Ground-state conditions that use the Hamiltonian: 7 electrons in 7 orbitals of Mn(CO)Cl⁻

Mn(CO)Cl⁻, bent to 120°. It lies in the xy plane. Bond lengths in Å: Mn–C 1.91; C–O 1.15. We keep 7 electrons in 7 localized ROHF/def2-SVP orbitals of the doublet, and freeze the other 50. Filled in the mean field: 1 = π(C–O), 2 = dyz(Mn), 3 = d(Mn). Half filled: 4 = σ*(Mn–C). Empty: 5 = π*(Mn–C–O), 6 = d′(Mn), 7 = outer dyz(Mn). Outer orbitals lie beyond the valence shells.

H = Σ h_pq E_pq + ½ Σ (pq|rs)(E_pq E_rs − δ_qr E_ps), where E_pq = a_p†a_q + b_p†b_q, and a and b annihilate up and down electrons. Our bounds are for this finite model, defined by these rounded integrals, with h_pq = h_qp, (pq|rs) = (qp|rs) = (rs|pq) and all others zero. Repulsion integrals under 4 were replaced by their mean field. All energies are in millihartree.
h11 = −2122, h22 = −2845, h33 = −2757, h44 = −1383, h55 = −1886, h66 = −2841, h77 = −1339, h13 = −9, h14 = −13, h15 = 67, h27 = 485, h34 = 52, h35 = 341, h45 = 113, h46 = −11, h56 = −8
(11|11) = 659, (11|22) = 204, (11|33) = 213, (11|44) = 175, (11|55) = 438, (11|66) = 186, (11|77) = 215, (22|22) = 725, (22|33) = 639, (22|44) = 265, (22|55) = 335, (22|66) = 715, (22|77) = 566, (33|33) = 655, (33|44) = 263, (33|55) = 347, (33|66) = 685, (33|77) = 511, (44|44) = 221, (44|55) = 213, (44|66) = 272, (44|77) = 253, (55|55) = 457, (55|66) = 325, (55|77) = 317, (66|66) = 838, (66|77) = 557, (77|77) = 486
(13|13) = 7, (14|14) = 10, (15|15) = 100, (23|23) = 24, (25|25) = 6, (26|26) = 30, (27|27) = 123, (34|34) = 10, (35|35) = 80, (36|36) = 24, (37|37) = 11, (45|45) = 21, (46|46) = 5, (47|47) = 6, (56|56) = 5, (57|57) = 4, (67|67) = 13
(11|13) = 11, (11|14) = −42, (11|15) = 108, (11|27) = −5, (11|34) = −30, (11|35) = 66, (11|45) = −77, (11|56) = 4, (22|13) = 15, (22|14) = 12, (22|15) = −42, (22|27) = −178, (22|35) = −145, (22|46) = 6, (22|56) = −4, (33|13) = 14, (33|14) = 13, (33|15) = −45, (33|27) = −147, (33|35) = −146, (33|56) = −4, (44|14) = 7, (44|15) = −17, (44|27) = −10, (44|35) = −20, (44|45) = 4, (44|46) = −4, (55|13) = −12, (55|15) = −27, (55|27) = −32, (55|34) = −28, (55|35) = 28, (55|45) = −60, (66|13) = 20, (66|14) = 12, (66|15) = −40, (66|27) = −186, (66|34) = 7, (66|35) = −172, (66|45) = 10, (66|56) = −6, (77|13) = 7, (77|14) = 11, (77|15) = −38, (77|27) = −100, (77|35) = −91, (77|46) = 5
(13|14) = −6, (13|15) = 22, (13|27) = −10, (13|34) = 4, (13|35) = −14, (13|45) = 4, (14|15) = −30, (15|27) = 4, (15|34) = 4, (23|25) = −9, (23|37) = −7, (23|57) = 4, (25|37) = 4, (26|47) = 5, (26|67) = −12, (27|34) = −4, (27|35) = 63, (27|56) = 5, (34|35) = −12, (34|45) = 9, (35|45) = −22, (36|56) = −9

We want to raise a lower bound on the energy E of the lowest doublet by using that it is an eigenstate, and not just any state. The variational 2-RDM (two-electron reduced density matrix) lower bound, or bootstrap, is a semidefinite program. Its unknowns are the one- and two-body moments (expectation values), and it minimizes ⟨H⟩ under conditions that the true state meets. The moments that it finds, the minimizer, need not be those of any state. They can be taken real, and averaged over spin rotations and the changes of orbitals' signs that leave H unchanged. For an open shell, averaging over rotations makes the program smaller but the bound weaker. They obey the sum rules ⟨N⟩ = 7, ⟨E_pq N⟩ = 7⟨E_pq⟩ and ⟨S²⟩ = ¾. The usual conditions are ⟨O†O⟩ ≥ 0 for every O that removes two electrons (the P condition), adds two (Q) or moves one (G), and each splits into a singlet and a triplet block by the spin of O. We first tried the removal and attachment conditions below on top of P, Q and G, with thresholds just under the exact ones, but together they closed under 1% of the gap. So, to give them more to do, we start with P and Q alone. At each step we try further conditions, going on to larger ones, up to a limit, if none gains much. We shortlist them by their results, and from that list keep the cheapest that gains at least two thirds as much as the best.

For orbital 1, say, n1 = E11, m1 = 2 − n1, q1 = n1 − 1, S1 is its spin, and z1, s1 and d1 project on zero, single and double occupation. A configuration lists the number of electrons in each orbital. The upper bound comes from a trial state, here the lowest doublet eigenvector, at −9282.919. Its main configurations, with their weights rounded down, are 2221000 94.3%, 2021020 1.2%, 2201200 0.90%, 2211100 0.82%, 2201020 0.69%, 0221200 0.61%. Numbers are computed in floating point unless they are called proved. Proved bounds are rounded outwards. Unproved energies and gains can be off by 1 in their last digit, as we round them so that they add up. Working uses the printed numbers, an expectation value given without working uses the unrounded moments, and a 0 may be a small number rounded.

If O takes the state into sectors whose energies are all at least E + Δ, then ⟨O†[H, O]⟩ ≥ Δ⟨O†O⟩. With O a combination of single annihilators (removal) or creators (attachment), this is a matrix condition on the two-body moments, as in the extended Koopmans theorem.

We need proved thresholds Δ. The trial state proves E ≤ −9282.918, and P, Q and G prove these bounds on the neighbouring sectors, all rounded outwards.
Removing an electron gives a singlet, at least −9294.040, or a triplet, at least −9281.297. So removal energies are at least −9294.040 − (−9282.918) ≥ −12.
Adding an electron gives a singlet, at least −9078.698, or a triplet, at least −9072.696. So attachment energies are at least −9078.698 − (−9282.918) ≥ 204.

Step 1. P and Q give −10149.792, which leaves a gap of 866.873. We show a few of the moments, rounded, in units of 10⁻³. We mostly pick ones that differ a lot from the trial state's, or that a test below depends on.
moment | meaning | trial state | minimizer
m3 | holes in d(Mn) | 51 | 904
n6 | electrons in d′(Mn) | 44 | 1001
m2n6 | holes in dyz(Mn) times electrons in d′(Mn) | 58 | 1236
m2q4 | holes in dyz(Mn) times excess electrons in σ*(Mn–C) | 0 | −1378
m3n6 | holes in d(Mn) times electrons in d′(Mn) | 32 | 1498
S2·S4 | spin correlation of dyz(Mn) and σ*(Mn–C) | 0 | −1313
E53 | an electron from d(Mn) to π*(Mn–C–O) | 106 | 90
Against the trial state, the minimizer changes the terms of H that move no electrons by −28.98. Among the others, it saves most on moving an electron from d(Mn) to π*(Mn–C–O) (−430.04), then an electron from dyz(Mn) to outer dyz(Mn) (−310.15).

The largest Δ at which each condition holds in the trial state is 4 for removal and 220 for attachment, and in the minimizer −885 and 83. That leaves out the eigenvectors of the right-hand side's matrix with eigenvalues under 0.0001.

At each step we search separately for broken removal and attachment inequalities, and reserve up to two numbered tests for them in this step, and up to one in each later step, even if other kinds of test promise more. To find the other numbered tests, we scan thousands of simple inequalities at the minimizer, and pick a few that it breaks, favouring short ones with a large estimated gain.

(1) This tests the energy of removing an electron from σ*(Mn–C), with O = b4. We write out the commutator's largest terms, with the moments as plain numbers, and add the others last.
⟨O†[H, O]⟩ = ⟨132.5 m2q4 − 134.75 n6 + 129 m3 − 112 + 110.5 s4 − 101.25 n5 + 132.5 m2 + …⟩ = 132.5(−1.3777) − 134.75(1.0009) + 129(0.9037) − 112 + 110.5(0.8846) − 101.25(0.9094) + 132.5(0.6932) + 164.4 ≈ −50.92
⟨O†O⟩ = ⟨½ + ½ q4⟩ = 0.5572
With Δ = −12, ⟨O†[H, O]⟩ − Δ⟨O†O⟩ = −50.92 + 12(0.5572) ≈ −44.23, which is impossible. The trial state gives 8.76. Mixing in 44.23/52.99 ≈ 83% of the trial state would repair it, so alone it can close at most that much of the gap.

(2) This tests the energy of adding an electron to σ*(Mn–C), with O = a4†.
⟨O†[H, O]⟩ = ⟨132.5 m2q4 + 134.75 n6 − 129 m3 + 110.5 s4 + 101.25 n5 − 132.5 m2 − 134.75 q4n6 + …⟩ = 132.5(−1.3777) + 134.75(1.0009) − 129(0.9037) + 110.5(0.8846) + 101.25(0.9094) − 132.5(0.6932) − 134.75(−0.6414) + 28.59 ≈ 48.74
⟨O†O⟩ = ⟨½ − ½ q4⟩ = 0.4428
With Δ = 204, ⟨O†[H, O]⟩ − Δ⟨O†O⟩ = 48.74 − 204(0.4428) ≈ −41.59, which is impossible. The trial state gives 8.69. So alone it can close at most 41.59/50.28 ≈ 83% of the gap.

(3) X = 2 n6 − m2 − m3 takes integer values, so X² ≥ X.
⟨X⟩ = ⟨2 n6 − m2 − m3⟩ = 2(1001) − 693 − 904 = 405
⟨X²⟩ = ⟨m2 + m3 + 4 n6 + 2 z2 + 2 z3 + 8 d6 + 2 m2m3 − 4 m2n6 − 4 m3n6⟩ = 693 + 904 + 4(1001) + 2(94) + 2(43) + 8(1) + 2(201) − 4(1236) − 4(1498) = −4651
⟨½X(X − 1)⟩ = ½(−4651) − ½(405) = −2528, which is impossible. The trial state gives 82.

Erdahl's T1 condition is ⟨O†O + OO†⟩ ≥ 0 for any sum O of products of three annihilators. The three-body terms cancel. T2 is like T1, but for products of a creator followed by two annihilators. Braces limit O to some orbitals. Three sets in braces give the orbitals for each of O's three factors. Doublet or quartet limits O to that spin. We can ask that a few orbitals have a positive reduced density matrix, with only the electron numbers and spins that the other orbitals can complete. Its higher moments are new unknowns, shared with any other condition on those orbitals.
A condition's cost is its number of Lagrange multipliers: one for an equation or inequality, and r(r + 1)/2 for each spin block with r rows, which makes 3724 for P, Q and G. Its least eigenvalue is that of its matrix at the current minimizer, in the moments' units, with a row for each distinct product of operators. Its gain is the rise in the bound when we add it and solve again. A density matrix has a row for each allowed state. Higher moments are chosen to make the least eigenvalue as large as possible, even where kept conditions share them.
To search for good orbitals for a type of condition, we estimate the gains of many choices, solve with up to three of the most promising, and list the best. Other candidates may just take the orbitals of a numbered test. In all we solve with 13 conditions, and list 10.
condition | cost | least eigenvalue | gain
(2) alone | 1 | – | 73.448
(1) alone | 1 | – | 147.634
(3) alone | 1 | – | 168.132
attachment energies ≥ 204 | 28 | – | 193.528
removal energies ≥ −12 | 28 | – | 438.772
quartet T2 on {2,3,4} | 45 | −693 | 6.514
doublet T1 on {3,6}{3,6}{2,5,6,7} | 105 | −491 | 349.069
density matrix of {2,3,6} | 105 | −30 | 182.588
singlet G | 1225 | −1555 | 845.196
triplet G | 1225 | −874 | 50.708
We keep singlet G, and the gap falls to 21.677.

Step 2.
moment | meaning | trial state | minimizer
d7 | outer dyz(Mn) doubly occupied | 2 | 12
n6 | electrons in d′(Mn) | 44 | 148
S2·S7 | spin correlation of dyz(Mn) and outer dyz(Mn) | −4 | −17
S3·S5 | spin correlation of d(Mn) and π*(Mn–C–O) | −9 | −58
E53 | an electron from d(Mn) to π*(Mn–C–O) | 106 | 149

(4) While outer dyz(Mn) holds one electron, the other orbitals have spin 0 or 1, to make ½ in all. Then S7·S = ½(S² + S7² − (S − S7)²) is ¾ or −¼. So S7·S ≥ −¼ s7.
⟨S7·S⟩ = ⟨¾ s7 + S1·S7 + S2·S7 + S3·S7 + S4·S7 + S5·S7 + S6·S7⟩ = ¾(−12) + 0 + (−17) + 0 + 0 + (−3) + 0 = −29
⟨¼ s7 + S7·S⟩ = ¼(−12) + (−29) = −32, which is impossible. The trial state gives 1.4.

(5) The spin of dyz(Mn) can couple to outer dyz(Mn) only while that holds one electron, and S2·S7 is −¾ in a singlet and ¼ in a triplet. So S2·S7 ≥ −¾ s7.
⟨¾ s7 + S2·S7⟩ = ¾(−12) + (−17) = −26, which is impossible. The trial state gives 0.1.

The stability condition is ⟨[O†, [H, O]]⟩ ≥ 0 for every combination O of the E_pq, which keeps N and S and so can't lower the energy.
We solve with 12 conditions, and list 9.
condition | cost | least eigenvalue | gain
(4) alone | 1 | – | 3.530
(4) for every choice of orbitals | 7 | – | 5.139
attachment energies ≥ 204 | 28 | – | 0.000
removal energies ≥ −12 | 28 | – | 0.000
doublet T1 on {6}{2,7}{3,5} | 36 | −19 | 1.118
(5) for every choice of orbitals | 42 | – | 7.369
quartet T2 on {2,5,7} | 45 | −20 | 6.063
stability condition | 1225 | – | 0.000
triplet G | 1225 | −46 | 9.682
The last addition has cut the gain of attachment energies ≥ 204 from 193.528 to 0.000. We keep (5) for every choice of orbitals, and the gap falls to 14.308.

Step 3. The unit is now 10⁻⁴.
moment | meaning | trial state | minimizer
d7 | outer dyz(Mn) doubly occupied | 23 | 29
n6 | electrons in d′(Mn) | 438 | 1970
S2·S4 | spin correlation of dyz(Mn) and σ*(Mn–C) | 0 | −721
S5·S7 | spin correlation of π*(Mn–C–O) and outer dyz(Mn) | −4 | −43
E53 | an electron from d(Mn) to π*(Mn–C–O) | 1059 | 1530

(6) The spin of outer dyz(Mn) can't pair fully with dyz(Mn) and π*(Mn–C–O) at once. They have spin j ≤ 1, and its product with a spin ½ is at least −(j + 1)/2. So S7·(S2 + S5) ≥ −s7.
⟨s7 + S2·S7 + S5·S7⟩ = 58 + (−43) + (−43) = −28, which is impossible. The trial state gives 10.7. So alone it can close at most 28/38.7 ≈ 72% of the gap.

We solve with 31 conditions, and list 12. From a long list like this one we also drop some at random, but never the best of all.
condition | cost | least eigenvalue | gain
(6) alone | 1 | – | 0.181
removal energies ≥ −12 | 28 | – | 0.000
attachment energies ≥ 204 | 28 | – | 0.000
quartet T2 on {3,4,5} | 45 | −247 | 0.902
(6) for every choice of orbitals | 105 | – | 0.578
doublet T1 on {1,5}{4,5}{1,3,4} | 120 | −120 | 1.240
quartet T2 on {3,4,5,6} | 300 | −328 | 1.665
density matrices of {1,3,5}, {2,5,6}, {3,4,5} and {3,5,6} | 420 | −27 | 4.326
quartet T2 on {1,3,4,5,6}†{1,4,5}{3,4,5} | 465 | −301 | 1.602
T1 on {1,2,3,5,6} | 875 | −253 | 2.818
doublet T1 on {3,5}{1,2,3,4}{1,2,4,5,6} | 1128 | −216 | 3.227
triplet G | 1225 | −151 | 2.417
We keep the density matrices of {1,3,5}, {2,5,6}, {3,4,5} and {3,5,6}, and the gap falls to 9.982.

Step 4.
moment | meaning | trial state | minimizer
d7 | outer dyz(Mn) doubly occupied | 23 | 28
n6 | electrons in d′(Mn) | 438 | 1262
S2·S4 | spin correlation of dyz(Mn) and σ*(Mn–C) | 0 | −240
S6·S7 | spin correlation of d′(Mn) and outer dyz(Mn) | 0 | −47
E53 | an electron from d(Mn) to π*(Mn–C–O) | 1059 | 1247
Against the trial state, the minimizer changes the terms of H that move no electrons by +13.76. Among the others, it saves most on moving an electron from d(Mn) to π*(Mn–C–O) (−4.20), then a pair from d(Mn) to π*(Mn–C–O) (−3.80), then a pair from π(C–O) to π*(Mn–C–O) (−3.02).

(7) W = 2 S2·S7 + S6·S7 vanishes unless outer dyz(Mn) has an unpaired electron. If only orbital 2 has one too, W ≥ −3/2, and if only 6 has, W ≥ −¾. If both have, W is ¾ in the quartet and −¾ ± ½√3 in the doublets. So, rounding down, W ≥ −(13/8) s7.
⟨(13/8) s7 + 2 S2·S7 + S6·S7⟩ = (13/8)(63) + 2(−47) + (−47) ≈ −39, which is impossible. The trial state gives 7.8.

We solve with 20 conditions, and list 12.
condition | cost | least eigenvalue | gain
attachment energies ≥ 204 | 28 | – | 0.000
removal energies ≥ −12 | 28 | – | 0.000
density matrix of {2,6,7} | 105 | −3.4 | 0.580
T2 on {4,5,6,7}†{7}{2,6} | 172 | −122 | 0.891
(7) for every choice of orbitals | 210 | – | 0.344
quartet T2 on {2,4,6,7} | 300 | −58 | 0.789
density matrix of {1,3,4,5} | 943 | −1.8 | 3.453
doublet T1 on {2,3,4}{2,4,6}{3,5,6,7} | 1081 | −179 | 0.939
doublet T1 on {3,5}{1,2,3,4}{1,2,4,5,6} | 1128 | −143 | 1.471
triplet G | 1225 | −131 | 1.723
doublet T1 on {2,3}{1,2,4,5,6}{1,3,4,5,6,7} | 2415 | −181 | 1.448
T1 on {1,2,3,4,5,6} | 2695 | −193 | 2.614
We keep the density matrix of {1,3,4,5}, and the gap falls to 6.529.

Step 5.
moment | meaning | trial state | minimizer
n6 | electrons in d′(Mn) | 438 | 1074
S2·S4 | spin correlation of dyz(Mn) and σ*(Mn–C) | 0 | −178
S5·S7 | spin correlation of π*(Mn–C–O) and outer dyz(Mn) | −4 | −52
S6·S7 | spin correlation of d′(Mn) and outer dyz(Mn) | 0 | −52
E52E73 | electrons from dyz(Mn) to π*(Mn–C–O) and from d(Mn) to outer dyz(Mn) | 582 | −156

(8) The spin of outer dyz(Mn) can't pair fully with dyz(Mn), π*(Mn–C–O) and d′(Mn) at once. They have spin j ≤ 3/2. So S7·(S2 + S5 + S6) ≥ −(5/4) s7.
⟨(5/4) s7 + S2·S7 + S5·S7 + S6·S7⟩ = (5/4)(69) + (−52) + (−52) + (−52) ≈ −70, which is impossible. The trial state gives 24.3.

T2′ extends T2 by letting each of its two squares add its own single annihilators, on any of the same orbitals, to O.
We solve with 17 conditions, and list 11.
condition | cost | least eigenvalue | gain
removal energies ≥ −12 | 28 | – | 0.000
attachment energies ≥ 204 | 28 | – | 0.000
density matrix of {2,5,6,7} | 943 | −1.3 | 1.283
triplet G | 1225 | −111 | 1.803
quartet T2 on {2,4,5,6,7} | 1275 | −107 | 1.388
doublet T1 on {2,6,7}{2,3,4,7}{2,3,4,5,6} | 1711 | −162 | 1.388
density matrices of {1,5,6,7} and {2,4,6,7} | 1886 | −3.6 | 2.353
T1 on {1,2,3,4,5,6} | 2695 | −153 | 1.153
quartet T2 on {2,3,4,5,6,7} | 4095 | −147 | 2.412
T2′ on {2,3,4,5,6,7}†{2,3}{2,3,5,6,7} | 6789 | −167 | 2.115
all of T1 | 6958 | −169 | 2.796
We keep the density matrices of {1,5,6,7} and {2,4,6,7}, and the gap falls to 4.176.

How much does the threshold matter? The least removal energy, from the sectors' lowest eigenvalues, is −3.9. We impose the removal condition with several thresholds, valid or not.
Δ | bound at the start | with our other additions
−212 | −10099.835 | −9287.095
−12 | −9711.020 | −9287.095
8 | −9637.775 | −9286.828
53 | −9488.271 | −9222.458
103 | −9329.065 | over 100 above the trial state
From Δ = 53 on, a result lies above the trial state's −9282.919. So a threshold that is only guessed can give a false bound.

Our five additions cost 4516. Leaving out each addition in turn would lose 82.617, 0.001, 1.603, 4.122 and 2.353. For comparison, P, Q and G leave 11.995 alone, or 0.709 with all of T2′.

For the member of the multiplet with Sz = S, which S₊ annihilates, instead of the average over rotations, P, Q and G alone would cost 10675 and leave an energy gap of 9.397.

For the conditions that we kept, the Lagrange multipliers write H as a constant plus terms with nonnegative expectation values (a sum-of-squares certificate, too long to print). Rounding them and the trial state, checking in exact arithmetic and rounding the result outwards proves −9287.096 ≤ E ≤ −9282.918.
Evaluating the certificate in the trial state shows where the remaining gap is, rounded so as to add up: 0.501 in P, 0.406 in Q, 1.638 in singlet G, 0.785 in the density matrices of {1,3,5}, {2,5,6}, {3,4,5} and {3,5,6}, 0.199 in the density matrix of {1,3,4,5} and 0.647 in the density matrices of {1,5,6,7} and {2,4,6,7}. The other condition has under 0.001.